Density-matrix bounds for hydrogen selenide (H₂Se) as H1–Se–H2 bends, (8e, 6o)

The model geometry is C2v, with these bond lengths in Å: each Se–H 1.47. Angle: H1–Se–H2 91°. From there the angle H1–Se–H2 is set to θ = 75°, 90°, 105°, 120°, 135°, 150°, 165° and 180°. At each point H is the Coulomb Hamiltonian of 8 electrons in the 6 natural orbitals of a ¹A₁ CASSCF/cc-pVDZ solution, with 14 inner orbitals (7 a₁, 1 a₂, 3 b₁, 3 b₂) kept full. This finite model is defined by its integrals in double precision, and its lower bounds say nothing about the continuum.

Orbitals at 90° (C2v labels; main atomic weights):
1 (b₁): Se 4pπ
2 (a₁): on Se; Se 4s 86%, H 1s 11%
3 (a₁): σ(Se–H); Se 4p 64%, H 1s 34%
4 (b₂): σ(Se–H); Se 4p 49%, H 1s 49%
5 (b₂): σ*(Se–H); Se 4p 50%, H 1s 48%
6 (a₁): σ*(Se–H); H 1s 50%, Se 4p 33%

E(θ) is H's lowest singlet eigenvalue, in millihartree (mEh) from −2400.970 hartree. The correlation energy will mean its depth below the restricted Hartree–Fock solution of H that is reached from Φ, the closed-shell determinant of these orbitals with most weight in that state. How do the lower bounds hold up along this path, and do MP2 or coupled cluster fall below them?

Energy bounds are rounded outwards (lower ones down, upper ones up), and MP2, CCSD and CCSD(T) energies towards E. The bounds' gaps, and the percentages that follow, come from the printed numbers.

⟨H⟩ is linear in the one- and two-electron density matrices (the moments), so its minimum under conditions that every state obeys is a lower bound, here certified in interval arithmetic. The minimizing moments are called the optimum. With annihilators a, occupations n = a†a and their total N, ⟨B†B⟩ ≥ 0 for any linear combination B of monomials aa (D), a†a† (Q) or a†a (G). For aaa (T1) or a†aa (T2), the three-electron terms cancel in ⟨B†B + BB†⟩ ≥ 0. The moments are spin-invariant, and obey the sum rules ⟨X(N − 8)⟩ = ⟨XS_z⟩ = 0 for X = 1 or a†a.

Full CI gives the trial state Ψ (¹A₁), which is numerically exact, so the gaps below are the lower bounds' own slack.
θ | natural occupations | weight of Φ | correlation energy | E ≤
75° | 2.00 2.00 1.97 1.97 0.04 0.02 | 0.97 | 39.0 | −29.918
90° | 2.00 2.00 1.97 1.97 0.04 0.03 | 0.97 | 36.9 | −37.287
105° | 2.00 2.00 1.97 1.97 0.03 0.03 | 0.97 | 36.9 | −33.291
120° | 2.00 2.00 1.97 1.97 0.04 0.03 | 0.97 | 38.1 | −18.350
135° | 2.00 2.00 1.97 1.97 0.05 0.03 | 0.96 | 40.2 | 6.376
150° | 2.00 2.00 1.96 1.96 0.06 0.02 | 0.96 | 42.7 | 38.833
165° | 2.00 2.00 1.96 1.95 0.08 0.02 | 0.95 | 43.7 | 74.934
180° | 1.99 1.99 1.99 1.95 0.07 0.01 | 0.96 | 38.4 | 100.053

Lower bounds, with each gap as a share of the correlation energy:
θ | DQ | DQG | DQG+T1 | DQG+T1+T2
75° | −60.1 (77%) | −31.388 (3.8%) | −30.770 (2.2%) | −29.925 (0.018%)
90° | −52.10 (40%) | −38.416 (3.1%) | −37.836 (1.5%) | −37.291 (0.011%)
105° | −53.10 (54%) | −34.470 (3.2%) | −33.957 (1.8%) | −33.296 (0.014%)
120° | −44.1 (68%) | −19.667 (3.5%) | −19.094 (2.0%) | −18.356 (0.016%)
135° | −22.1 (71%) | 4.924 (3.6%) | 5.606 (1.9%) | 6.369 (0.017%)
150° | 11.3 (64%) | 37.137 (4.0%) | 38.071 (1.8%) | 38.825 (0.019%)
165° | 51.8 (53%) | 73.322 (3.7%) | 74.231 (1.6%) | 74.920 (0.032%)
180° | 68.6 (82%) | 98.593 (3.8%) | 99.460 (1.5%) | 100.038 (0.039%)
mean seconds | 0.06 | 0.1 | 0.2 | 0.6

Next is the DQG optimum, uncertified. An eigenvalue is the least value of a condition's mean square over B with coefficients of norm 1 (– if above −10⁻⁵).
θ | DQG gap | largest difference from Ψ's occupations | T1 eigenvalue | T2 eigenvalue | gap closed by T1
75° | 1.470 | 0.0026 | −0.00094 | −0.0023 | 42%
90° | 1.129 | 0.0021 | −0.00093 | −0.0024 | 51%
105° | 1.179 | 0.0019 | −0.00099 | −0.0022 | 44%
120° | 1.317 | 0.0020 | −0.0010 | −0.0022 | 44%
135° | 1.452 | 0.0021 | −0.0014 | −0.0022 | 47%
150° | 1.696 | 0.0035 | −0.0022 | −0.0032 | 55%
165° | 1.612 | 0.0030 | −0.0020 | −0.0030 | 56%
180° | 1.460 | 0.0055 | −0.0013 | −0.0023 | 59%

At 90°, Ψ has the leading weights |222200⟩ 0.969, |221111⟩ 0.012, |222020⟩ 0.0066 (digits are occupations of that point's natural orbitals, in order). The DQG optimum violates T2, for example on orbitals 3, 4 [σ(Se–H)] and 5, 6 [σ*(Se–H)]. Take B₁ = a†₅↓a₆↑a₄↑ and B₂ = a†₆↓a₆↑a₃↑ (braces are anticommutators).
rounded mean of | Ψ | DQG
{B₁†, B₁} = n₄↑(1−n₅↓)n₆↑ + (1−n₄↑)n₅↓(1−n₆↑) = n₅↓ − n₄↑n₅↓ + n₄↑n₆↑ − n₅↓n₆↑ | 0.0106 | 0.0116
{B₂†, B₂} = n₃↑n₆↑(1−n₆↓) + (1−n₃↑)(1−n₆↑)n₆↓ | 0.0062 | 0.0050
{B₁†, B₂} = −[n₆↑ + (1−n₆↑)]a†₄↑a†₆↓a₅↓a₃↑ = −a†₄↑a†₆↓a₅↓a₃↑ | −0.0076 | −0.0083
In the last column the cross term's size exceeds the Cauchy–Schwarz limit √(0.0116×0.0050) = 0.0076. For B = 2B₁ + 3B₂, ⟨B†B + BB†⟩ = 4×0.0116 + 9×0.0050 − 12×0.0083 = −0.0082, against 0.0070 in Ψ. Alone, this 2×2 block gives E ≥ −38.307, closing 9.7% of the gap.

That optimum also violates T1, for example on orbitals 3, 4 [σ(Se–H)] and 6 [σ*(Se–H)]. Take B₁ = a₆↑a₄↓a₄↑ and B₂ = a₆↑a₃↓a₃↑.
rounded mean of | Ψ | DQG
{B₁†, B₁} = n₄↑n₄↓n₆↑ + (1−n₄↑)(1−n₄↓)(1−n₆↑) = 1 − n₄↑ − n₄↓ − n₆↑ + n₄↑n₄↓ + n₄↑n₆↑ + n₄↓n₆↑ | 0.01057 | 0.01158
{B₂†, B₂} = n₃↑n₃↓n₆↑ + (1−n₃↑)(1−n₃↓)(1−n₆↑) | 0.00719 | 0.00451
{B₁†, B₂} = [n₆↑ + (1−n₆↑)]a†₄↑a†₄↓a₃↓a₃↑ = a†₄↑a†₄↓a₃↓a₃↑ | 0.00786 | 0.00781
In the last column the cross term's size exceeds the Cauchy–Schwarz limit √(0.01158×0.00451) = 0.00723. For B = B₁ − 2B₂, ⟨B†B + BB†⟩ = 0.01158 + 4×0.00451 − 4×0.00781 = −0.00162, against 0.00789 in Ψ. Alone, this 2×2 block gives E ≥ −38.356, closing 5.3% of the gap.

At 150°, where the DQG gap is largest in mEh, Ψ has the leading weights |222200⟩ 0.959, |221111⟩ 0.013, |220220⟩ 0.012. The DQG optimum violates T2, for example on orbitals 3 [nonbonding], 4 [σ(Se–H)] and 5, 6 [σ*(Se–H)]. Take B₁ = a†₃↓a₅↑a₄↑, B₂ = a†₄↓a₅↑a₃↑ and B₃ = a†₃↓a₆↑a₃↑.
rounded mean of | Ψ | DQG
{B₁†, B₁} = (1−n₃↓)n₄↑n₅↑ + n₃↓(1−n₄↑)(1−n₅↑) = n₃↓ − n₃↓n₄↑ − n₃↓n₅↑ + n₄↑n₅↑ | 0.0141 | 0.0154
{B₂†, B₂} = n₃↑(1−n₄↓)n₅↑ + (1−n₃↑)n₄↓(1−n₅↑) | 0.0108 | 0.0105
{B₃†, B₃} = n₃↑(1−n₃↓)n₆↑ + (1−n₃↑)n₃↓(1−n₆↑) | 0.0052 | 0.0045
{B₁†, B₂} = −[n₅↑ + (1−n₅↑)]a†₄↑a†₄↓a₃↓a₃↑ = −a†₄↑a†₄↓a₃↓a₃↑ | −0.0120 | −0.0128
{B₁†, B₃} = [(1−n₃↓) + n₃↓]a†₄↑a†₅↑a₆↑a₃↑ = a†₄↑a†₅↑a₆↑a₃↑ | 0.0078 | 0.0081
{B₂†, B₃} = −[n₃↑ + (1−n₃↑)]a†₃↓a†₅↑a₆↑a₄↓ = −a†₃↓a†₅↑a₆↑a₄↓ | −0.0063 | −0.0053
For B = 3B₁ + 2B₂ − 2B₃, the last column gives ⟨B†B + BB†⟩ = 9×0.0154 + 4×0.0105 + 4×0.0045 − 12×0.0128 − 12×0.0081 + 8×0.0053 = −0.0098, against 0.0037 in Ψ. Alone, this 3×3 block gives E ≥ 37.234, closing 5.7% of the gap.

That optimum also violates T1, for example on orbitals 1 [Se 4pπ], 3 [nonbonding], 4 [σ(Se–H)] and 5, 6 [σ*(Se–H)]. Take B₁ = a₄↑a₁↓a₁↑, B₂ = a₄↑a₃↓a₃↑, B₃ = a₅↓a₅↑a₄↑ and B₄ = a₆↓a₆↑a₄↑.
rounded mean of | Ψ | DQG
{B₁†, B₁} = n₁↑n₁↓n₄↑ + (1−n₁↑)(1−n₁↓)(1−n₄↑) = 1 − n₁↑ − n₁↓ − n₄↑ + n₁↑n₁↓ + n₁↑n₄↑ + n₁↓n₄↑ | 0.9793 | 0.9794
{B₂†, B₂} = n₃↑n₃↓n₄↑ + (1−n₃↑)(1−n₃↓)(1−n₄↑) | 0.9616 | 0.9613
{B₃†, B₃} = n₄↑n₅↑n₅↓ + (1−n₄↑)(1−n₅↑)(1−n₅↓) | 0.0154 | 0.0166
{B₄†, B₄} = n₄↑n₆↑n₆↓ + (1−n₄↑)(1−n₆↑)(1−n₆↓) | 0.0115 | 0.0101
{B₁†, B₂} = [n₄↑ + (1−n₄↑)]a†₁↑a†₁↓a₃↓a₃↑ = a†₁↑a†₁↓a₃↓a₃↑ | 0.0039 | 0.0047
{B₁†, B₃} = [n₄↑ + (1−n₄↑)]a†₁↑a†₁↓a₅↓a₅↑ = a†₁↑a†₁↓a₅↓a₅↑ | −0.0340 | −0.0370
{B₁†, B₄} = [n₄↑ + (1−n₄↑)]a†₁↑a†₁↓a₆↓a₆↑ = a†₁↑a†₁↓a₆↓a₆↑ | −0.0072 | −0.0130
{B₂†, B₃} = [n₄↑ + (1−n₄↑)]a†₃↑a†₃↓a₅↓a₅↑ = a†₃↑a†₃↓a₅↓a₅↑ | −0.1058 | −0.1137
{B₂†, B₄} = [n₄↑ + (1−n₄↑)]a†₃↑a†₃↓a₆↓a₆↑ = a†₃↑a†₃↓a₆↓a₆↑ | −0.0293 | −0.0223
{B₃†, B₄} = [n₄↑ + (1−n₄↑)]a†₅↑a†₅↓a₆↓a₆↑ = a†₅↑a†₅↓a₆↓a₆↑ | 0.0079 | 0.0081
For B = B₁ + 3B₂ + 25B₃ − 12B₄, the last column gives ⟨B†B + BB†⟩ = 0.9794 + 9×0.9613 + 625×0.0166 + 144×0.0101 + 6×0.0047 − 50×0.0370 + 24×0.0130 − 150×0.1137 + 72×0.0223 − 600×0.0081 = −0.3587, against 0.9105 in Ψ. Alone, this 4×4 block gives E ≥ 37.151, closing 0.8% of the gap.

At 180°, Ψ has the leading weights |222200⟩ 0.961, |222020⟩ 0.023, |221111⟩ 0.0038. The DQG optimum violates T2, for example on orbitals 3 [on Se], 4 [σ(Se–H)] and 5, 6 [σ*(Se–H)]. Take B₁ = a†₆↓a₄↑a₃↑, B₂ = a†₃↓a₆↑a₄↑ and B₃ = a†₆↓a₆↑a₅↑.
rounded mean of | Ψ | DQG
{B₁†, B₁} = n₃↑n₄↑(1−n₆↓) + (1−n₃↑)(1−n₄↑)n₆↓ = n₆↓ + n₃↑n₄↑ − n₃↑n₆↓ − n₄↑n₆↓ | 0.9670 | 0.9677
{B₂†, B₂} = (1−n₃↓)n₄↑n₆↑ + n₃↓(1−n₄↑)(1−n₆↑) | 0.0243 | 0.0240
{B₃†, B₃} = n₅↑n₆↑(1−n₆↓) + (1−n₅↑)(1−n₆↑)n₆↓ | 0.0019 | 0.0013
{B₁†, B₂} = [n₄↑ + (1−n₄↑)]a†₃↑a†₃↓a₆↓a₆↑ = a†₃↑a†₃↓a₆↓a₆↑ | −0.0302 | −0.0419
{B₁†, B₃} = [(1−n₆↓) + n₆↓]a†₃↑a†₄↑a₆↑a₅↑ = a†₃↑a†₄↑a₆↑a₅↑ | 0.0301 | 0.0310
{B₂†, B₃} = [n₆↑ + (1−n₆↑)]a†₄↑a†₆↓a₅↑a₃↓ = a†₄↑a†₆↓a₅↑a₃↓ | −0.0055 | −0.0060
For B = B₁ − 5B₂ − 26B₃, the last column gives ⟨B†B + BB†⟩ = 0.9677 + 25×0.0240 + 676×0.0013 + 10×0.0419 − 52×0.0310 − 260×0.0060 = −0.3065, against 0.1657 in Ψ. Alone, this 3×3 block, the better of two tried, gives E ≥ 98.739, closing 10% of the gap.

MP2, CCSD (iterated from the CISD amplitudes) and CCSD(T) are floating-point values for the same H, on the restricted Hartree–Fock solution that Φ relaxes to.
θ | HOMO–LUMO gap (hartree) | MP2 | CCSD | CCSD(T)
75° | 0.63 | −17.1 | −29.874 | −29.902
90° | 0.66 | −24.7 | −37.241 | −37.274
105° | 0.70 | −20.9 | −33.183 | −33.262
120° | 0.66 | −5.5 | −18.165 | −18.299
135° | 0.58 | 20.2 | 6.64 | 6.451
150° | 0.51 | 54.1 | 39.17 | 38.936
165° | 0.44 | 91.5 | 75.29 | 75.063
180° | 0.42 | 113.1 | 100.180 | 100.099
All the values shown lie above the upper bounds, and so above E.

One point's lower bound and another's upper bound enclose E(180°) − E(90°), which the trial energies put at 137.34.
conditions | at least | at most | width over that
DQG | 98.593 − (−37.287) = 135.88 | 100.053 − (−38.416) = 138.469 | 1.9%
DQG+T1 | 99.460 − (−37.287) = 136.747 | 100.053 − (−37.836) = 137.889 | 0.83%
DQG+T1+T2 | 100.038 − (−37.287) = 137.325 | 100.053 − (−37.291) = 137.344 | 0.014%
DQG proves that 90° is the lowest of these points in this orbital space, whereas DQ cannot rule out 75°, 105° or 120°.